Proving the ground-state spin of an eight-site piece of the triangular lattice as a site energy varies

The sites, with one orbital each, lie on a triangular grid:

 1   2   3
   4       5
 6   7   8

The 10 nearest-neighbour bonds are 1–2–3, 6–7–8, 1–4, 2–4, 3–5, 4–6, 4–7 and 5–8. The Hamiltonian is H = −t Σ hᵢⱼ + U Σ nᵢ↑nᵢ↓, where hᵢⱼ = Σσ (c†ᵢσ cⱼσ + h.c.) hops along a bond. Here t = −1 and U = 6, so energies are in units of |t|.

Let H(λ) be this Hamiltonian with the energy of sites 2 and 7 lowered by λ. E(S) is the finite model's lowest energy with four electrons and total spin S. Which spin is lowest at each point of 2 ≤ λ ≤ 5?

Lower bounds are rounded down, intervals where the spin is proved are rounded inwards, and those that contain a crossing outwards. Percentages come from the printed intervals.

Values on a grid prove nothing in between, but each E is a minimum of functions linear in λ, and so is concave. It therefore lies above the chord through any two lower bounds, between their points, and below the straight line ⟨H(λ)⟩ of any one trial state, whose slope is that state's occupation of the shifted sites, with a minus sign. The lower bounds below come from verified Cholesky factorizations (the numbers of multiplets are 336 for S = 0 and 378 for S = 1; 0.5 s in all), and the lines from the lowest state at each point, rounded upwards.

λ | E(0) ≥ | line above E(0) | E(1) ≥ | line above E(1) | other spins ≥
2 | −8.5380 | −5.1422 − 1.6978λ | −8.7328 | −5.4438 − 1.6444λ | −8.3955
3 | −10.3366 | −4.6282 − 1.9027λ | −10.4607 | −5.0498 − 1.8036λ | −10.0813
3.8 | −11.9343 | −3.9683 − 2.0962λ | −11.9468 | −4.6856 − 1.9108λ | −11.5015
4 | −12.3587 | −3.7656 − 2.1482λ | −12.3316 | −4.5805 − 1.9377λ | −11.8638
5 | −14.6426 | −2.5188 − 2.4247λ | −14.3420 | −3.8979 − 2.0888λ | −13.7070

The lines above E(0) from λ = 4 and 5 meet at λ ≈ 4.5092, at a height of −13.4523. The nearest rival chord, under E(1), is at −13.3553 there and clears both ends too, so S = 0 on that whole interval. Between λ = 3.8 and 4, the chord under E(0) minus the line −4.6856 − 1.9108λ above E(1) goes from 0.01234 to −0.0299, which gives S = 1 from 3.8 up to 3.858. Between λ = 4 and 3.8, the chord under E(1) minus the line −3.7656 − 2.1482λ above E(0) goes from 0.0268 to −0.01804, which gives S = 0 from 4 down to 3.881. The points were chosen one at a time, each near the middle of a long stretch that was still open. Using every interval's chords and the lines from its two ends, they decide this much:

point added | proved | share of the range left open
2 and 5 | S = 1 on (2, 2.49); S = 0 on (4.46, 5) | 66%
3 | S = 1 on (2, 3.35); S = 0 on (4.38, 5) | 34%
4 | S = 1 on (2, 3.67); S = 0 on (3.91, 5) | 8.0%
3.8 | S = 1 on (2, 3.858); S = 0 on (3.876, 5) | 0.60%

The triplet and the singlet cross somewhere in 3.858 ≤ λ ≤ 3.876. At λ = 3.8 their lines' slopes are −1.9108 and −2.0962, so raising λ favours the singlet.